Rydberg blockade on a 12-site patch of the honeycomb lattice, at detuning Δ = 1.5

12 atoms sit on a triangular grid of spacing 1 (dots are empty):
   .   .   1   .
 2   3   .   4   5
   .   6   7   .
 8   9   .  10  11
   .  12   .   .
A radius of 2.3 blockades 37 pairs. No such pair may be doubly excited. In units of half the Rabi frequency, H = −Σ σˣᵢ − Δk on the allowed configurations, where k counts excited atoms and Δ = 1.5. Bound the lowest energy E₀.

Bounds, including those on Hψ/ψ, ⟨k⟩ and the cliques' levels, are rounded outwards (lower ones down, upper ones up). Widths come from the printed bounds.

Keeping the blockade only inside the cliques {1}, {2,3,6,8,9}, {4,5,7,10,11}, {12} enlarges the space, which can only lower the energy. Each clique is then a superatom whose drive grows as √size, with lowest level −(1.5 + √(2.25 + 4×5))/2 > −3.109 and −(1.5 + √(2.25 + 4×1))/2 = −2, so E₀ ≥ −2×3.109 − 2×2 = −10.218.

Off-diagonal elements are ≤ 0, so E₀ ≥ min Hψ/ψ for any ψ > 0 (Barta). The N(k) configurations with k excitations leave at most F(k) atoms free to be excited. Take ψ = 0.88ᵏ. Then Hψ/ψ (last column) is lowest for an excited set that leaves the most free:
k | N | such a set | its free atoms | F | −k/0.88 − 1.5k − 0.88F ≥
0 | 1 | {} | {1…12} | 12 | −10.56
1 | 12 | {2} | {1,4,5,7,10,11,12} | 7 | −8.8
2 | 29 | {1,11} | {2,8,9,12} | 4 | −8.8
3 | 12 | {1,2,11} | {12} | 1 | −8.79
4 | 1 | {1,2,11,12} | {} | 0 | −10.55
So this ψ gives E₀ ≥ −10.56. From above, ψ = 1.2ᵏ weights the rows by N×1.44ᵏ ≈ 1, 17.3, 60.1, 35.8, 4.30. The unrounded weights give ⟨k⟩ ≥ 2.212, so E₀ ≤ −(1.5 + 2/1.2)⟨k⟩ ≤ −7.00.

Now let ψ be any function of k. Barta gives E₀ ≥ −9.02 if every ratio r(k) = ψ(k+1)/ψ(k) has F(k)r(k) ≤ 9.02 − 1.5k − k/r(k−1). Rounding each down:
  r(0) = 9.02/12 → 0.751
  r(1) = (9.02 − 1.5 − 1/0.751)/7 → 0.884
  r(2) = (9.02 − 3 − 2/0.884)/4 → 0.939
  r(3) = (9.02 − 4.5 − 3/0.939)/1 → 1.325
and finally 9.02 − 6 − 4/1.325 ≈ 0.0011 ≥ 0. This is a tridiagonal eigenproblem with squared off-diagonals (k+1)F(k) = 12, 14, 12, 4. Rayleigh's upper bound replaces F(k) by its mean (k+1)N(k+1)/N(k), giving 12, 2²×29/12 ≈ 9.67, 3²×12/29 ≈ 3.72, 4²×1/12 ≈ 1.33.

Or each excited atom brings its own factor:
atoms | neighbours | factor | true occupation ≈
2, 11 | 2: {3,6,8,9} | 1.34 | 0.72
1, 12 | 1: {3…7} | 1.44 | 0.72
5, 8 | 5: {1,4,7,10,11} | 0.57 | 0.01
3, 10 | 3: {1,2,4,6,7,8,9} | 0.52 | 0.01
4, 9 | 4: {1,3,5,6,7,10,11} | 0.34 | 0.01
6, 7 | 6: {1,2,3,4,7,8,9,10,12} | 0.24 | 0.001
Of the 55 configurations, none is worse than the first of these three:
  {5,6} excited, none free: −3 − 1/0.57 − 1/0.24 ≥ −8.922
  none excited, all free: −2×1.44 − 2×1.34 − 2×0.52 − 2×0.34 − 2×0.57 − 2×0.24 ≥ −8.900
  {4,9} excited, none free: −3 − 2/0.34 ≥ −8.883
So E₀ ≥ −8.922, against −10.56 with one factor.

Barta's and Rayleigh's bounds, each optimized separately, with parameters counted after symmetry and widths relative to the 2.1371 that driving provably gains below −6:
  ψ(k), from the two tridiagonal eigenvalues (4 parameters): [−9.0191, −7.3336], 79%
  a factor per excited atom (6 parameters): [−8.8866, −8.1213], 36%
  × a function of k (9 parameters): [−8.3137, −8.1308], 8.6%
  × a factor per free atom (14 parameters): [−8.1681, −8.1366], 1.5%
  × pair factors at distance 2 in the blockade graph (24 parameters): [−8.1456, −8.1369], 0.41%
  eigenvector (all 55 configurations): [−8.1372, −8.1371]

Elsewhere ψ(k) gives [−2.43, −2.26] at Δ = −4, [−5.91, −4.85] at Δ = 0, [−10.39, −8.82] at Δ = 2 and [−80.21, −80.06] at Δ = 20. For large Δ the ends approach −4Δ − 4/Δ and −4Δ − 1.33/Δ.